Order of two Bloch levels at W in a face-centred cubic lattice with space group Fm3̄m

A particle in the infinite continuum has H = −∇² + V, with

V = −3 C₁ + 1.5 C₂
C₁ = cos x cos y cos z
C₂ = cos 2x cos 2y cos 2z

Lengths are in units of a/2π and energies of (2πħ/a)²/2m, for a cube of side a. Reciprocal vectors G = (h, j, l) have integer entries that are all even or all odd, and |G|² = h² + j² + l².

At Bloch vectors ±k, with k = (1, 1/2, 0), sector A is even under (x, y, z) → (x, y, −z), and odd under (−x, y, z) and (x, −y, z). Sector B is even under (−x, y, z), (−z, y, −x) and (x, −y, −z). Bound their lowest levels, E_A and E_B, and Δ = E_B − E_A.

Bounds are rounded outwards (lower ones down, upper ones up). Percentages, and bounds on Δ for this V, come from the printed numbers.

Term by term V ≥ −(3×1 + 1.5×1) = −4.5, and subdividing the cell proves V ≥ v = −2.26.

Sector A has symmetrized waves of kinetic energy 1.25, 3.25, 5.25, …, of which 16 are needed.

function | kinetic energy t | mean square
f₁ = sin x sin(y/2) | 1.25 | 1/4
f₂ = sin x sin(3y/2) | 3.25 | 1/4
f₃ = sin 2x sin(y/2) cos z | 5.25 | 1/8
f₄ = sin x sin(y/2) cos 2z | 5.25 | 1/8
f₅ = sin 2x sin(3y/2) cos z | 7.25 | 1/8
f₆ = sin x sin(3y/2) cos 2z | 7.25 | 1/8
f₇ = sin 3x sin(y/2) | 9.25 | 1/4
f₈ = sin 3x sin(3y/2) | 11.25 | 1/4
f₉ = sin x sin(5y/2) cos 2z | 11.25 | 1/8
f₁₀ = sin 3x sin(y/2) cos 2z | 13.25 | 1/8
f₁₁ = sin 3x sin(3y/2) cos 2z | 15.25 | 1/8
f₁₂ = sin 4x sin(3y/2) cos z | 19.25 | 1/8
f₁₃ = sin 3x sin(5y/2) cos 2z | 19.25 | 1/8
f₁₄ = sin 4x sin(5y/2) cos z | 23.25 | 1/8
f₁₅ = sin 4x sin(3y/2) cos 3z | 27.25 | 1/8
f₁₆ = sin 4x sin(5y/2) cos 3z | 31.25 | 1/8

C₁f₁ = −(1/4) f₃ + (1/4) f₅
C₂f₁ = (1/4) f₆ − (1/4) f₉ − (1/4) f₁₁ + (1/4) f₁₃
Vf₁ = 0.75 f₃ − 0.75 f₅ + 0.375 f₆ − 0.375 f₉ − 0.375 f₁₁ + 0.375 f₁₃
C₁f₃ = −(1/8) f₁ + (1/8) f₂ − (1/8) f₄ + (1/8) f₆ − (1/8) f₇ + (1/8) f₈ − (1/8) f₁₀ + (1/8) f₁₁
C₂f₃ = −(1/8) f₁₂ + (1/8) f₁₄ − (1/8) f₁₅ + (1/8) f₁₆
Vf₃ = 0.375 f₁ − 0.375 f₂ + 0.375 f₄ − 0.375 f₆ + 0.375 f₇ − 0.375 f₈ + 0.375 f₁₀ − 0.375 f₁₁ − 0.1875 f₁₂ + 0.1875 f₁₄ − 0.1875 f₁₅ + 0.1875 f₁₆

So f₁ has energy θ = 1.25, and squared couplings (after normalization) w₃ = 0.75²/2 = 0.28125, w₅ = 0.75²/2 = 0.28125, w₆ = 0.375²/2 = 0.0703125, w₉ = 0.375²/2 = 0.0703125, w₁₁ = 0.375²/2 = 0.0703125 and w₁₃ = 0.375²/2 = 0.0703125. Orthogonal to f₁ and f₃, H ≥ t + v ≥ 3.25 − 2.26 = 0.99. So E = 0.894 is a lower bound if the Schur complement of H − E on f₁ and f₃ is nonnegative. Each other function lowers that by at most the product of its couplings over t + v − E, which leaves 1/4 × [[a, b], [b, c]], with
a = 0.356 − 0.3515625/4.096 − 0.0703125/8.096 − 0.0703125/12.096 − 0.0703125/16.096 ≥ 0.2513
c = 2.178 − 0.140625/0.096 − 0.0703125/2.096 − 0.0703125/4.096 − 0.140625/6.096 − 0.140625/8.096 − 0.0703125/10.096 − 0.0703125/12.096 − (9/512)/16.096 − (9/512)/20.096 − (9/512)/24.096 − (9/512)/28.096 ≥ 0.6059
|b| = |0.375 + 0.0703125/4.096 − 0.0703125/12.096| ≤ 0.3864
As a > 0 and ac ≥ b², E_A ≥ 0.894. From above, f₁ + u f₃ has energy (1.25 + 0.75 u + 2.625 u²)/(1 + 0.5 u²), and u = −0.18 gives E_A ≤ 1.181.

Sector B starts at t = 1.25, 3.25, 5.25, …, of which eleven are needed.

function | t | mean square
g₁ = cos x cos(y/2) + cos(y/2) cos z | 1.25 | 1/2
g₂ = cos x cos(3y/2) + cos(3y/2) cos z | 3.25 | 1/2
g₃ = cos 2x cos(y/2) cos z + cos x cos(y/2) cos 2z | 5.25 | 1/4
g₄ = cos 2x cos(3y/2) cos z + cos x cos(3y/2) cos 2z | 7.25 | 1/4
g₅ = cos x cos(5y/2) + cos(5y/2) cos z | 7.25 | 1/2
g₆ = cos 2x cos(5y/2) cos z + cos x cos(5y/2) cos 2z | 11.25 | 1/4
g₇ = cos 3x cos(y/2) cos 2z + cos 2x cos(y/2) cos 3z | 13.25 | 1/4
g₈ = cos 3x cos(3y/2) cos 2z + cos 2x cos(3y/2) cos 3z | 15.25 | 1/4
g₉ = cos 2x cos(7y/2) cos z + cos x cos(7y/2) cos 2z | 17.25 | 1/4
g₁₀ = cos 3x cos(5y/2) cos 2z + cos 2x cos(5y/2) cos 3z | 19.25 | 1/4
g₁₁ = cos 3x cos(7y/2) cos 2z + cos 2x cos(7y/2) cos 3z | 25.25 | 1/4

C₁g₁ = (1/4) g₁ + (1/4) g₂ + (1/4) g₃ + (1/4) g₄
C₂g₁ = (1/4) g₄ + (1/4) g₆ + (1/4) g₈ + (1/4) g₁₀
Vg₁ = −0.75 g₁ − 0.75 g₂ − 0.75 g₃ − 0.375 g₄ + 0.375 g₆ + 0.375 g₈ + 0.375 g₁₀
C₁g₂ = (1/4) g₁ + (1/4) g₃ + (1/4) g₅ + (1/4) g₆
C₂g₂ = (1/4) g₃ + (1/4) g₇ + (1/4) g₉ + (1/4) g₁₁
Vg₂ = −0.75 g₁ − 0.375 g₃ − 0.75 g₅ − 0.75 g₆ + 0.375 g₇ + 0.375 g₉ + 0.375 g₁₁

Here θ = 1.25 − 0.75 = 0.5, and w₂ = 0.75² = 0.5625, w₃ = 0.75²/2 = 0.28125, w₄ = 0.375²/2 = 0.0703125, w₆ = 0.375²/2 = 0.0703125, w₈ = 0.375²/2 = 0.0703125 and w₁₀ = 0.375²/2 = 0.0703125. Keeping g₁ and g₂, with E = 0.157 below 5.25 − 2.26:
a = 0.343 − 0.28125/2.833 − 0.0703125/4.833 − 0.0703125/8.833 − 0.0703125/12.833 − 0.0703125/16.833 ≥ 0.2115
c = 3.093 − 0.0703125/2.833 − 0.5625/4.833 − 0.28125/8.833 − 0.0703125/10.833 − 0.0703125/14.833 − 0.0703125/22.833 ≥ 2.9056
|b| = |−0.75 − 0.140625/2.833 + 0.140625/8.833| ≤ 0.7838
As a > 0 and ac ≥ b², E_B ≥ 0.157. From above, g₁ + u g₂ has energy (0.5 − 1.5 u + 3.25 u²)/(1 + u²), and u = 0.25 gives E_B ≤ 0.309.

So far −1.024 ≤ Δ ≤ −0.585, which already puts B lower. Now let P project on a sector's n functions of least kinetic energy, listed above or not. Ritz's upper bound ignores the rest. Schur's lower bound keeps the couplings to them, but lowers V to −2.26 among them. Aronszajn's lowers W = V + 2.26 ≥ 0 to WP(PWP)⁻¹PW, and also bounds the second level, which Temple's inequality needs.

sector | n | Ritz (upper) | Schur | Aronszajn | Temple | (upper − best lower)/splitting | time
A | 1 | 1.25 | 0.98 | 0.98 | no bound | 30% | 4 ms
A | 4 | 1.18 | 1.06 | 1.07 | 0.86 | 12% | 4 ms
A | 11 | 1.1047 | 1.0967 | 1.0968 | 1.0482 | 0.89% | 5 ms
A | 25 | 1.09806 | 1.09784 | 1.09785 | 1.09542 | 0.024% | 6 ms
A | 56 | 1.097881 | 1.097859 | 1.097860 | 1.097506 | 0.0024% | 12 ms
A | 129 | 1.09786108 | 1.09786106 | 1.09786106 | 1.09786081 | 2.3×10⁻⁶% | 38 ms
B | 1 | 0.50 | −0.13 | 0.01 | −0.51 | 55% | 4 ms
B | 3 | 0.237 | 0.201 | 0.203 | 0.148 | 3.8% | 4 ms
B | 8 | 0.2171 | 0.2096 | 0.2097 | 0.1802 | 0.83% | 4 ms
B | 18 | 0.21072 | 0.21034 | 0.21035 | 0.20782 | 0.042% | 5 ms
B | 41 | 0.2103701 | 0.2103689 | 0.2103689 | 0.2103541 | 0.00014% | 9 ms

Hence −0.88749218 ≤ Δ ≤ −0.88749096, and B is lower. Among all the levels at this k (uncertified), E_A is shared by bands 2 and 3 and E_B is band 1.

First-order perturbation theory gives Δ = −0.75. Second order gives 1.25 − 0.28125/4 − 0.3515625/6 − 0.0703125/10 − 0.0703125/14 − 0.0703125/18 ≈ 1.1051 for A, which is provably too high, by about 0.82% of |Δ|. For B it gives 0.5 − 0.5625/2 − 0.28125/4 − 0.0703125/6 − 0.0703125/10 − 0.0703125/14 − 0.0703125/18 ≈ 0.1208, which is provably too low, by about 10% of |Δ|.

By Hellmann–Feynman, ⟨C⟩ is a level's slope in that term's amplitude. Every term has mean 0 in f₁. The means in the converged states are uncertified, and the last column is proved.

term | mean in state A | in g₁ | in state B | Δ without the term
C₁ | 0.09 | 1/4 | 0.42 | [−0.000001, 0.000001]
C₂ | −0.04 | 0 | 0.01 | [−0.968, −0.967]